A particle in a wavy disc with the harmonics 3 and 5

A hard wall follows (1.25ρ cos t, ρ sin t), with ρ = 1 + 0.05 cos 3t − 0.1 cos 5t. Bound the lowest eigenvalue λ of the continuum −∇² inside.

Bounds, including those on the sums u and v, are rounded outwards (lower ones down, upper ones up). Percentages come from the printed bounds.

The area is 1.2578125π, so Faber–Krahn gives λ ≥ 4.597. In polar coordinates, these two sums solve −∇²ψ = k²ψ exactly, for k = 2.16 and 2.31:

u = J₀(2.16r) − 0.05 J₁(2.16r) cos θ + 0.32 J₂(2.16r) cos 2θ + 0.62 J₃(2.16r) cos 3θ − 0.02 J₄(2.16r) cos 4θ − 7 J₅(2.16r) cos 5θ
v = J₀(2.31r) − 0.06 J₁(2.31r) cos θ + 0.36 J₂(2.31r) cos 2θ + 0.53 J₃(2.31r) cos 3θ + 0.13 J₄(2.31r) cos 4θ − 4.8 J₅(2.31r) cos 5θ

Along the part of the wall that symmetry doesn't repeat, with each term rounded to four decimals and left out if that gives zero:

t | r, θ | u on the wall | v on the wall
0° | 1.188, 0.0° | −0.0802 − 0.0240 + 0.1455 + 0.1418 − 0.0016 − 0.1530 = 0.0285 | −0.1612 − 0.0257 + 0.1704 + 0.1389 + 0.0130 − 0.1408 = −0.0054
15° | 1.247, 12.1° | −0.1391 − 0.0217 + 0.1369 + 0.1262 − 0.0013 − 0.0933 = 0.0077 | −0.2165 − 0.0224 + 0.1584 + 0.1227 + 0.0101 − 0.0855 = −0.0332
30° | 1.296, 24.8° | −0.1845 − 0.0186 + 0.0991 + 0.0455 + 0.0003 + 0.1251 = 0.0669 | −0.2577 − 0.0186 + 0.1134 + 0.0439 − 0.0027 + 0.1142 = −0.0075
45° | 1.172, 38.7° | −0.0639 − 0.0191 + 0.0316 − 0.0604 + 0.0014 + 0.1404 = 0.0300 | −0.1456 − 0.0206 + 0.0372 − 0.0593 − 0.0113 + 0.1294 = −0.0702
60° | 0.961, 54.2° | 0.1802 − 0.0167 − 0.0373 − 0.0836 + 0.0006 − 0.0009 = 0.0423 | 0.0991 − 0.0194 − 0.0453 − 0.0839 − 0.0051 − 0.0009 = −0.0555
75° | 0.884, 71.5° | 0.2760 − 0.0092 − 0.0849 − 0.0588 − 0.0002 − 0.0397 = 0.0832 | 0.1994 − 0.0109 − 0.1041 − 0.0594 + 0.0013 − 0.0372 = −0.0109
90° | 1.000, 90.0° | 0.1327 − 0.1239 − 0.0009 = 0.0079 | 0.0502 − 0.1497 + 0.0073 = −0.0922
105° | 1.153, 108.5° | −0.0437 + 0.0079 − 0.1136 + 0.1099 − 0.0004 + 0.1341 = 0.0942 | −0.1262 + 0.0086 − 0.1339 + 0.1081 + 0.0032 + 0.1238 = −0.0164
120° | 1.175, 125.8° | −0.0669 + 0.0143 − 0.0455 + 0.1323 + 0.0012 + 0.0023 = 0.0377 | −0.1485 + 0.0154 − 0.0534 + 0.1298 − 0.0101 + 0.0021 = −0.0647
135° | 1.092, 141.3° | 0.0243 + 0.0206 + 0.0298 + 0.0517 + 0.0011 − 0.1023 = 0.0252 | −0.0594 + 0.0230 + 0.0355 + 0.0513 − 0.0089 − 0.0948 = −0.0533
150° | 1.089, 155.2° | 0.0274 + 0.0241 + 0.0878 − 0.0316 + 0.0002 − 0.0580 = 0.0499 | −0.0563 + 0.0269 + 0.1046 − 0.0313 − 0.0016 − 0.0538 = −0.0115
165° | 1.223, 167.9° | −0.1163 + 0.0224 + 0.1353 − 0.1215 − 0.0012 + 0.0859 = 0.0046 | −0.1954 + 0.0235 + 0.1574 − 0.1185 + 0.0095 + 0.0788 = −0.0447
180° | 1.313, 180.0° | −0.1992 + 0.0199 + 0.1536 − 0.1731 − 0.0022 + 0.2368 = 0.0358 | −0.2707 + 0.0196 + 0.1751 − 0.1668 + 0.0177 + 0.2159 = −0.0092

A fine grid with a bound on the second derivative proves u ≥ 0.0045 and v ≤ −0.0039 on the whole wall. As v(0) = 1, a nodal domain of v lies inside, so λ ≤ 2.31² = 5.3361. If u were negative somewhere inside, that nodal domain would have the level 2.16², and so by Faber–Krahn an area of at least 1.239π. For r ≤ 0.15, |Jₘ(x)| ≤ (x/2)ᵐ/m! gives u ≥ J₀(0.324) − 0.013 > 0. The remaining area 1.2353125π is too small. So u is positive, and by Barta λ ≥ 2.16² = 4.6656. Linear programs for the coefficients, which must leave a margin for the gaps in the grid, give:

highest order | lower | upper | gap/upper | time
0 | 3.35 | 7.44 | 55% | 0.2 s
1 | 3.39 | 6.57 | 48% | 0.4 s
2 | 3.80 | 6.10 | 38% | 0.4 s
4 | 3.97 | 5.86 | 32% | 0.5 s
7 | 4.71 | 5.29 | 11% | 0.7 s
11 | 4.88 | 5.11 | 4.5% | 0.8 s
17 | 4.94 | 5.05 | 2.2% | 1.2 s

The best lower bound, 4.94, beats Faber–Krahn by 7.5%.